Partition function of an Ising antiferromagnet on a random graph

Spins σ = ±1 on sites a to l have H = −ΣJσσ′ over 25 bonds.
J = −1: ac, ae, af, ag, aj, al, bg, bh, cd, ci, ck, de, dk, dl, eh, ej, ek, el, fh, fj, gj, hi, hj, hl, kl
Bound ln Z at kT = 2.

Bounds are rounded outwards (lower ones down, upper ones up), and the gaps between them come from the printed numbers.

As a trial state, keep only the tree ac, af, al, bg, cd, de, gj, hi, hj, hl, kl. Correlations multiply along it, with t = tanh(1/2) = 0.4621, so the other bonds' J⟨σσ⟩ are: ae via cd, t³; ag via lhj, −t⁴; aj via lh, t³; bh via gj, t³; ci via alh, −t⁴; ck via al, t³; dk via cal, −t⁴; dl via ca, t³; eh via dcal, t⁵; ej via dcalh, −t⁶; ek via dcal, t⁵; el via dca, −t⁴; fh via al, t³; fj via alh, −t⁴. Gibbs–Bogoliubov adds (6t³ − 5t⁴ + 2t⁵ − t⁶)/T to 12 ln 2 + 11 ln cosh(1/2), so ln Z ≥ 9.837. Retuning the tree's correlations gives 9.942, with ac moving most, to −0.73.

If a random tree contains each bond with probability ρ, then H is the mean of tree models with couplings J/ρ, and convexity bounds ln Z from above. With the three trees
ae, ag, aj, bg, cd, ci, dl, ek, fh, hl, kl
af, al, bh, ck, dk, el, fj, gj, hi, hj, kl
ac, aj, bg, de, dk, eh, ej, fh, gj, hi, hl
equally likely, ln Z ≤ 12 ln 2 + (17/3) ln cosh(3/2) + (16/3) ln cosh(3/4) ≤ 14.543. Over all 254,040 spanning trees, ρ is the effective resistance: it runs from about 0.32 on el to about 0.64 on bg. The unrounded values give 14.384.

Any n sites can hold Σρ ≤ n − 1, and within that limit the best ρ evens out |J|/ρ. Taking the densest part each time, and then contracting it, gives the bonds among a, c, d, e, f, h, j, k, l, with Σ|J| = 19 for eight tree bonds; then the rest, with Σ|J| = 6 for three tree bonds. So ln Z ≤ 12 ln 2 + 8 ln cosh(19/16) + 3 ln cosh(1) ≤ 14.286, whatever the signs.

Splitting Z by the relative signs of some spins merges them into one, which feels the sum of their fields. Each line bounds one branch's ln Z with its own best ρ, after any constant ΣJσσ′/T among the merged spins.
e = l: field −2a − 2d − 2h − j − 2k; −1/2 + 11 ln 2 + 7 ln cosh(9/7) + 3 ln cosh(1) ≤ 13.0895
e = −l: field −j; 1/2 + 11 ln 2 + 5 ln cosh(9/10) + 4 ln cosh(3/4) + ln cosh(1/2) ≤ 11.0770
e = l = j: field −3a − 2d − f − g − 3h − 2k; −1 + 10 ln 2 + 3 ln cosh(3/2) + 3 ln cosh(4/3) + 3 ln cosh(1) ≤ 11.9213
e = l = −j: field −a − 2d + f + g − h − 2k; 10 ln 2 + 2 ln cosh(5/4) + 7 ln cosh(1) ≤ 11.2395
e = −l = j: field −a − f − g − h; 10 ln 2 + 5 ln cosh(9/10) + 4 ln cosh(3/4) ≤ 9.7637
e = −l = −j: field a + f + g + h; 1 + 10 ln 2 + 5 ln cosh(9/10) + 4 ln cosh(3/4) ≤ 10.7637
e = l = j = a: field −c − 2d − 2f − 2g − 3h − 2k; −5/2 + 9 ln 2 + 2 ln cosh(3/2) + 3 ln cosh(4/3) + 3 ln cosh(1) ≤ 8.8727
e = l = j = −a: field c − 2d − 3h − 2k; 1/2 + 9 ln 2 + ln cosh(3/2) + 3 ln cosh(4/3) + ln cosh(1) + 3 ln cosh(1/2) ≤ 10.5100
e = l = −j = a: field −c − 2d − h − 2k; −1/2 + 9 ln 2 + 3 ln cosh(4/3) + 2 ln cosh(3/4) + 3 ln cosh(1/2) ≤ 8.7373
e = l = −j = −a: field c − 2d + 2f + 2g − h − 2k; 1/2 + 9 ln 2 + 3 ln cosh(4/3) + 5 ln cosh(1) ≤ 11.0294
e = −l = j = a: field −c − 2f − 2g − h; −1/2 + 9 ln 2 + 4 ln cosh(1) + 4 ln cosh(3/4) ≤ 8.5066
e = −l = j = −a: field c − h; 1/2 + 9 ln 2 + 2 ln cosh(3/4) + 3 ln cosh(2/3) + 3 ln cosh(1/2) ≤ 8.2377
e = −l = −j = a: field −c + h; 3/2 + 9 ln 2 + 2 ln cosh(3/4) + 3 ln cosh(2/3) + 3 ln cosh(1/2) ≤ 9.2377
e = −l = −j = −a: field c + 2f + 2g + h; 1/2 + 9 ln 2 + 4 ln cosh(1) + 4 ln cosh(3/4) ≤ 9.5066
The table sums Z over these branches and those of further splits, giving each its own retuned tree for the lower bound. The spins are picked greedily for the upper bound, in an untimed search. Gaps are relative to ln Z − 12 ln 2, which by enumeration is 2.354.
spins merged | ln Z ≥ | ln Z ≤ | gap | time
el | 10.264 | 13.215 | 125% | 0.1 s
elj | 10.360 | 12.582 | 94% | 0.3 s
elja | 10.462 | 11.879 | 60% | 0.3 s
eljad | 10.511 | 11.287 | 33% | 0.5 s
eljadi | 10.584 | 11.080 | 21% | 0.9 s
eljadic | 10.625 | 10.902 | 12% | 0.8 s
eljadicf | 10.632 | 10.790 | 6.7% | 2 s

Of twelve rings of 3 bonds, all are frustrated; of 26 rings of 4 bonds, none is frustrated. Enumeration gives the levels −13 (×14), −11 (×24), −9 (×100), −7 (×276), … and ln Z = 10.672. Bethe's choice ρ = 1 gives 11.321, which the bounds already show to be too high. At other temperatures, without branching, ln Z is bounded as follows.
T | tree ≥ | exact | reweighted ≤
8 | 8.40 | 8.49 | 8.76
4 | 8.67 | 8.97 | 10.02
1 | 15.46 | 15.99 | 25.82
1/2 | 28.12 | 28.67 | 50.70